Orientation of ²³Na¹⁰⁷Ag in 5 kV/cm and 20 GW/cm²

Treat ²³Na¹⁰⁷Ag as a rigid linear rotor with B = 3.755 GHz. A static field of 5 kV/cm acts on its dipole of 5.02 D, and a nonresonant laser of 20 GW/cm², polarized along that field, acts on its polarizability anisotropy of 11 Å³ (B3LYP/def2-TZVPPD). The coupling is 0.5034 GHz per D·kV/cm and 0.3163 GHz per Å³·GW/cm². In units of B, rounded, with constants dropped and nuclear spin ignored,

H = J² − 3.37 cos θ − 18.5 cos²θ,

where θ is the angle between axis and field. The angular momentum J has projection M = 0 on the field. Bound the lowest energy E in this sector, and its ⟨cos θ⟩. All claims are about this model, not about experiment.

Bounds, including derived ones and the tabulated min U and max U, are rounded outwards (lower ones down, upper ones up). Slacks come from the printed numbers.

Put c = cos θ and write the state's θ dependence as f(c). Then H takes f to −(1 − c²)f″ + 2cf′ + (−3.37c − 18.5c²)f. Dropping the derivatives gives E ≥ −21.87, from c = 1. The field-free state f = 1 has ⟨c⟩ = 0 and ⟨c²⟩ = 1/3, so E ≤ −6.166.

For f = exp(∫W dc) the local energy is

U = −3.37c − 18.5c² + 2cW − (1 − c²)(W′ + W²),

and Barta's inequalities put E between its least and greatest values on [−1, 1]. The least is concave in W, so finding a good polynomial W is a convex problem.

W = 1.7 gives U = −2.89 + 0.03c − 15.61c², with minima −18.53 at c = −1 and −18.47 at c = 1.

W = 1.8 + 2.2c gives U = −5.44 − 7.69c − 13.5c² + 7.92c³ + 4.84c⁴, with minima −14.330 at c = −1 and −14.362 at c = 0.88.

W = 2.785 + 2.272c − 1.1c² gives U ≈ −10.02823 − 8.25504c − 2.96276c² + 13.25344c³ − 2.17502c⁴ − 4.9984c⁵ + 1.21c⁶, with minima −13.9560 at c = −1, −13.9560 at c = 0.78 and −13.9560 at c = 1.

In the table, Ritz's upper bound uses a polynomial f of one degree more than W. Degree 25 gives E ≤ −13.90326581, which is 7.74 below the field-free state's energy. Slack is the distance from min U up to that bound, relative to 7.74. The moments are those of the dual optimum, an uncertified distribution on the lowest points of U.

degree of W | min U | slack | max U | Ritz | ⟨c⟩ | ⟨c²⟩ | time
0 | −18.6 | 61% | −2 | −10.0 | 0.000 | 1.000 | 30 ms
1 | −14.37 | 6.0% | −4.4 | −12.5 | 0.778 | 0.791 | 40 ms
2 | −13.957 | 0.69% | −8.0 | −13.54 | 0.861 | 0.778 | 70 ms
3 | −13.9097 | 0.083% | −10.6 | −13.836 | 0.871 | 0.778 | 100 ms
5 | −13.90349 | 0.0029% | −13.15 | −13.90239 | 0.873 | 0.778 | 200 ms
7 | −13.903307 | 0.00053% | −9.4 | −13.9032619 | 0.873 | 0.778 | 300 ms
10 | −13.9032695 | 4.8×10⁻⁵% | −13.830 | −13.90326581 | 0.873 | 0.778 | 500 ms

The state of degree 25 has ⟨c⟩ = 0.873 and ⟨c²⟩ = 0.778. Altogether −13.9032695 ≤ E ≤ −13.90326581, or about −52.21 GHz for ²³Na¹⁰⁷Ag. Barta's lower bound is closer than Ritz's upper one at degree 1, 2, 3 and 5. The constant W = 3.37/2 would make U flat, and the bound exact, if the cos²θ coupling were W² ≈ 2.84 in place of 18.5.

E is concave in the coupling x = 3.37 of cos θ, with slope −⟨cos θ⟩. Lower bounds on either side (each from its own W), with the Ritz bound at x (rounded up), therefore enclose the slope. W of degree 0 gives E ≥ −19 at x = −6.63 and E ≥ −23 at 13.37, so (−19 + 13)/10 ≤ ⟨cos θ⟩ ≤ (−13 + 23)/10, or −0.6 ≤ ⟨cos θ⟩ ≤ 1.0 (one side is trivial). W of degree 1 gives E ≥ −12.08 at x = 0.37 and E ≥ −16.72 at 6.37, so (−12.08 + 13.9)/3 ≤ ⟨cos θ⟩ ≤ (−13.9 + 16.72)/3, or 0.60 ≤ ⟨cos θ⟩ ≤ 0.94. W of degree 10 gives E ≥ −13.8770908 at x = 3.34 and E ≥ −13.9294505 at 3.4, so (−13.8770908 + 13.9032658)/0.03 ≤ ⟨cos θ⟩ ≤ (−13.9032658 + 13.9294505)/0.03, or 0.87250 ≤ ⟨cos θ⟩ ≤ 0.87283. The mean dipole of ²³Na¹⁰⁷Ag along the field is between 4.3799 and 4.3817 D.

Gaps and ratios use the printed bounds unless stated. Intermediate decimals and uncertified values are each rounded from full precision. The final lower bound is the table's at degree 10.